Bounds from closed walks for the Hubbard model on the square bilayer at n = 1

Spin-½ electrons move on an infinite two-dimensional lattice with sites A and B in each cell. Each cell's bonds, with the far end's cell offset in brackets, are of two types:
  α: A–A(1,0), B–B(1,0), A–A(0,1), B–B(0,1)
  β (between the layers): A–B
Each site has five bonds.

  H = −Σ_bonds t T_ij + Σ_sites U d_i,

with T_ij = Σ_σ (c†_iσ c_jσ + h.c.), n_i = n_i↑ + n_i↓ and d_i = n_i↑ n_i↓. Here t = 1 and U = 16. There is n = 1 electron per site, and e is the ground-state energy per site. What do closed walks prove about e and ⟨d⟩?

Bounds are rounded outwards (lower ones down, upper ones up), and a tiny safety margin can shift even round values. Gaps come from the printed bounds.

The Langer–Mattis bound. The lattice is bipartite, so averaging over particle–hole conjugation makes every ⟨n_iσ⟩ = ½. Then b_iσ = (2n_i,−σ − 1)c_iσ has {b, b†} = 1 and ⟨{c, b†}⟩ = 0, so c and b obey Pauli's principle as two orbitals would. Since d = (c†b + b†c)/4 + n_σ/2, H is quadratic in them apart from U/4 per site, and a level ε of the hopping matrix gives the block [[ε, 2], [2, 0]] for each spin. Filling the negative levels gives
  e ≥ 4 − avg √(ε² + 16),
where avg is the mean over that matrix's spectrum. The Fermi sea in a staggered magnetic field ±Δ has ⟨d_i⟩ = ¼ − m_i², m_i being its staggered shift of ⟨n_i↑⟩. With |U|m² ≥ 2Δm − Δ²/|U|,
  e ≤ 4 + Δ²/16 − avg √(ε² + Δ²).

At wave vector k the levels solve ε² + (4 cos k₁ + 4 cos k₂)ε + 3 + 2 cos 2k₁ + 4 cos(k₁ + k₂) + 4 cos(k₁ − k₂) + 2 cos 2k₂ = 0. Let w count the walks of j steps to each site. Then Σw², averaged over the start, is M_2j = avg ε^2j.
  From A (and likewise B), by j:
    1: 1 on A(−1,0), A(0,−1), B, A(0,1), A(1,0). Σw² = 5.
    2: 5 on A; 2 on A(−1,−1), B(−1,0), A(−1,1), B(0,−1), B(0,1), A(1,−1), B(1,0), A(1,1); 1 on A(−2,0), A(0,−2), A(0,2), A(2,0). Σw² = 61.
    3: 13 on B; 12 on 4 sites; 6 on 4 sites; 3 on 12 sites; 1 on 4 sites. Σw² = 1001.
    4: 61 on A; 40 on 4 sites; 36 on 4 sites; 22 on 4 sites; 12 on 8 sites; 6 on 4 sites; 4 on 12 sites; 1 on 4 sites. Σw² = 18733.
    5: 221 on B; 195 on 4 sites; 140 on 4 sites; 90 on 4 sites; 80 on 8 sites; 35 on 4 sites; 30 on 4 sites; 20 on 8 sites; 10 on 8 sites; 5 on 12 sites; 1 on 4 sites. Σw² = 375745.
    6: 1001 on A; 786 on 4 sites; 690 on 4 sites; 480 on 4 sites; 360 on 8 sites; 210 on 4 sites; 170 on 4 sites; 150 on 8 sites; 60 on 8 sites; 51 on 4 sites; 30 on 8 sites; 20 on 4 sites; 15 on 8 sites; 6 on 12 sites; 1 on 4 sites. Σw² = 7858225.
So M_2 = 5, M_4 = 61, M_6 = 1001, M_8 = 18733, M_10 = 375745 and M_12 = 7858225.

In x = ε², the square root has negative even derivatives and positive odd ones. So Gauss's quadrature overestimates its mean, and Radau's, with an extra node at x = 0, underestimates it.
  One Gauss node, at M_2: e ≥ 4 − √(5 + 16) ≥ −0.5826.
  One Radau node, at M_4/M_2 = 12.2 with weight M_2²/M_4 = 25/61, and Δ = 7.7: 4 + 3.705625 − (36/61) × 7.7 − (25/61)√(12.2 + 59.29) gives e ≤ −0.3038.
More nodes are zeros of the orthogonal polynomials P_(j+1) = εP_j − a_j P_(j−1), with a_j = 5, 7.2, 107/15, 1945/321, 261220/41623, ≈6.2250. Numbers marked ≈ are rounded from exact fractions, which the later steps use. An equation with ≈ has rounded coefficients, and the nodes solve the exact one. Each sum is of weight × square root, and its bound is certified from unrounded values.
  Gauss, to M_6: 3x² − 58x + 107 = 0 at 2.06550 and 17.26784; 0.80697 × 4.25035 + 0.19303 × 5.76783 ≈ 4.54327, so e ≥ −0.5433.
  Radau, to M_8, Δ = 7.7: 107x² − 2717x + 11726 = 0 at 5.51251 and 19.88001; 0.39809 × 7.70000 + 0.48484 × 8.05000 + 0.11707 × 8.89775 ≈ 8.00991, so e ≤ −0.3042.
  Gauss, to M_10: 1167x³ − 36957x² + 269486x − 261220 = 0 at 1.14161, 9.18896 and 21.33781; 0.64260 × 4.14024 + 0.27655 × 5.01886 + 0.08085 × 6.11047 ≈ 4.54252, so e ≥ −0.5426.
  Radau, to M_12, Δ = 7.7: x³ − 37.893x² + 388.99x − 906.03 ≈ 0 at 3.29466, 12.37309 and 22.22566; 0.29974 × 7.70000 + 0.46885 × 7.91105 + 0.17132 × 8.46541 + 0.06009 × 9.02860 ≈ 8.00992, so e ≤ −0.3042.
Walks of 16, 24 or 32 steps give −0.5425 ≤ e ≤ −0.3042, in <0.1 s. By Radau's rule the lower formula is at most −0.5424.

Anderson's bound instead spreads one cell of H − μN over equivalent terms of an operator h on the sites A01 A10 A11 B11 A12 A21, numbered from 1, and takes its lowest level over all particle numbers. Sites are named by position, so B10 is site B of cell (1,0). The best weights, at μ = 7.53, round to
  h = −4(T_13 + T_23 + T_35 + T_36)/4 − T_34 + 3.72(d_1 + d_2 + d_5 + d_6)/4 + 27.35 d_3 + 0.93 d_4 − 1.23(n_1 + n_2 + n_5 + n_6)/4 − 13.52 n_3 − 0.31 n_4.
With 0, 1, 2, … electrons the lowest levels are about 0.00, −13.89, −15.15, −15.41, −15.67, −15.92, −16.130, −15.60, −15.04, −14.47, −13.90, −12.32, 1.88. The proved minimum gives e ≥ [−16.1304 + 7.53 × 2]/2 = −0.5352.
Below, U varies, and the best bounds' gap is relative to |upper bound|.
U | Langer–Mattis | cluster | upper bound | gap
4 | −1.1944 | −1.4495 | −0.9534 | 25%
8 | −0.8673 | −1.0001 | −0.5693 | 52%
16 | −0.5425 | −0.5352 | −0.3042 | 76%
32 | −0.2993 | −0.2361 | −0.1551 | 52%
64 | −0.1545 | −0.1060 | −0.0779 | 36%
The cluster is better at U = 16, 32 and 64. At large U the two formulas tend to −10/|U| and −5/|U|.

Thus, at U = 16, −0.5352 ≤ e ≤ −0.3042. The lower bound comes from the cluster, as worked above. Since e is concave in U with slope ⟨d⟩, the chord to U = 32 gives ⟨d⟩ ≥ (−0.2361 + 0.3042)/16 ≥ 0.004, and that to U = 8 gives ⟨d⟩ ≤ (−0.3042 + 0.8673)/8 ≤ 0.071. Uncertified, the lower formula's slope is 0.026, and a mean-field state with about the energy of the upper bound has 0.018.